Testing six moments of three qubits

X, Y, Z are Pauli matrices. Does any state have these means?
  (a) ⟨X₂⟩ = 0.1, ⟨X₃⟩ = −0.3, ⟨X₂X₃⟩ = 0.1, ⟨Y₂Y₃⟩ = 0.6, ⟨Z₂Z₃⟩ = 0.1, ⟨Z₁Z₂X₃⟩ = −1
  (b) ⟨X₂⟩ = 1, ⟨X₃⟩ = −0.1, ⟨X₂X₃⟩ = 0.1, ⟨Y₂Y₃⟩ = 0, ⟨Z₂Z₃⟩ = 0, ⟨Z₁Z₂X₃⟩ = 0.1
  (c) ⟨X₂⟩ = 0.5, ⟨X₃⟩ = −0.7, ⟨X₂X₃⟩ = −0.4, ⟨Y₂Y₃⟩ = 0, ⟨Z₂Z₃⟩ = 0.4, ⟨Z₁Z₂X₃⟩ = 0.7
  (d) ⟨X₂⟩ = −0.2, ⟨X₃⟩ = 0.3, ⟨X₂X₃⟩ = 0.5, ⟨Y₂Y₃⟩ = 0, ⟨Z₂Z₃⟩ = −0.4, ⟨Z₁Z₂X₃⟩ = 0.7

(a) For A = x₁ + x₂·iZ₁Y₂ + x₃·X₃ + x₄·X₂X₃ + x₅·Y₂Y₃ with real x, every state has ⟨A†A⟩ = xᵀMx ≥ 0. Here Mᵢⱼ is the real part of ⟨Oᵢ†Oⱼ⟩, for the operators O in A:
  M₁₁ = 1; M₁₂ = 0; M₁₃ = ⟨X₃⟩; M₁₄ = ⟨X₂X₃⟩; M₁₅ = ⟨Y₂Y₃⟩
  M₂₂ = 1; M₂₃ = 0; M₂₄ = −⟨Z₁Z₂X₃⟩; M₂₅ = 0
  M₃₃ = 1; M₃₄ = ⟨X₂⟩; M₃₅ = 0
  M₄₄ = 1; M₄₅ = −⟨Z₂Z₃⟩
  M₅₅ = 1
With the given numbers, M = [[1, 0, −0.3, 0.1, 0.6], [0, 1, 0, 1, 0], [−0.3, 0, 1, 0.1, 0], [0.1, 1, 0.1, 1, −0.1], [0.6, 0, 0, −0.1, 1]]. No principal 2 × 2 minor is negative. Completing squares,
  10xᵀMx = 10(x₂ + x₄)² + (1/10)(−3x₁ + 10x₃ + x₄)² + (1/10)(6x₁ − x₄ + 10x₅)² + (1/550)(55x₁ + 19x₄)² − (471/550)x₄².

The squared forms are independent, so a negative coefficient makes xᵀMx negative for some x, and no state has these means. For example, A = 1 + 3iZ₁Y₂ + X₃ − 3X₂X₃ − Y₂Y₃ demands 21 + 2⟨X₃⟩ − 6⟨X₂X₃⟩ − 2⟨Y₂Y₃⟩ + 18⟨Z₁Z₂X₃⟩ − 6⟨X₂⟩ − 6⟨Z₂Z₃⟩ ≥ 0, but 21 + 2·(−0.3) − 6·0.1 − 2·0.6 + 18·(−1) − 6·0.1 − 6·0.1 = −0.6.

(b) With the given numbers, M = [[1, 0, −0.1, 0.1, 0], [0, 1, 0, −0.1, 0], [−0.1, 0, 1, 1, 0], [0.1, −0.1, 1, 1, 0], [0, 0, 0, 0, 1]]. Completing squares,
  10xᵀMx = 10x₅² + (1/10)(10x₂ − x₄)² + (1/10)(10x₁ − x₃ + x₄)² + (1/980)(101x₃ + 98x₄)² − (499/980)x₃².

No state has these means: A = 1 + 3X₃ − 3X₂X₃ demands 19 + 6⟨X₃⟩ − 6⟨X₂X₃⟩ − 18⟨X₂⟩ ≥ 0, but 19 + 6·(−0.1) − 6·0.1 − 18 = −0.2.

(c) With the given numbers, M = [[1, 0, −0.7, −0.4, 0], [0, 1, 0, −0.7, 0], [−0.7, 0, 1, 0.5, 0], [−0.4, −0.7, 0.5, 1, −0.4], [0, 0, 0, −0.4, 1]]. Completing squares,
  10xᵀMx = (2/5)(−2x₄ + 5x₅)² + (1/10)(10x₂ − 7x₄)² + (1/14)(−8x₁ + 10x₃ + 7x₄)² + (1/140)(−9x₁ + 20x₃)² + (97/20)x₁².

No square has a negative coefficient, which proves nothing by itself. But the means are those of 2|↑↑↑⟩ + |↑↓↑⟩ − |↑↓↓⟩ − 3|↓↑↑⟩ + 2|↓↑↓⟩ − |↓↓↑⟩ (with Z = 1 on ↑), of squared norm 20.

(d) With the given numbers, M = [[1, 0, 0.3, 0.5, 0], [0, 1, 0, −0.7, 0], [0.3, 0, 1, −0.2, 0], [0.5, −0.7, −0.2, 1, 0.4], [0, 0, 0, 0.4, 1]]. Completing squares,
  10xᵀMx = (2/5)(2x₄ + 5x₅)² + (1/10)(10x₂ − 7x₄)² + (1/14)(10x₁ − 4x₃ + 7x₄)² + (1/140)(20x₁ + 41x₃)² − (63/20)x₃².

No state has these means: A = 2 − 2iZ₁Y₂ − X₃ − 3X₂X₃ + Y₂Y₃ demands 19 − 4⟨X₃⟩ − 12⟨X₂X₃⟩ + 4⟨Y₂Y₃⟩ − 12⟨Z₁Z₂X₃⟩ + 6⟨X₂⟩ + 6⟨Z₂Z₃⟩ ≥ 0, but 19 − 4·0.3 − 12·0.5 − 12·0.7 + 6·(−0.2) + 6·(−0.4) = −0.2.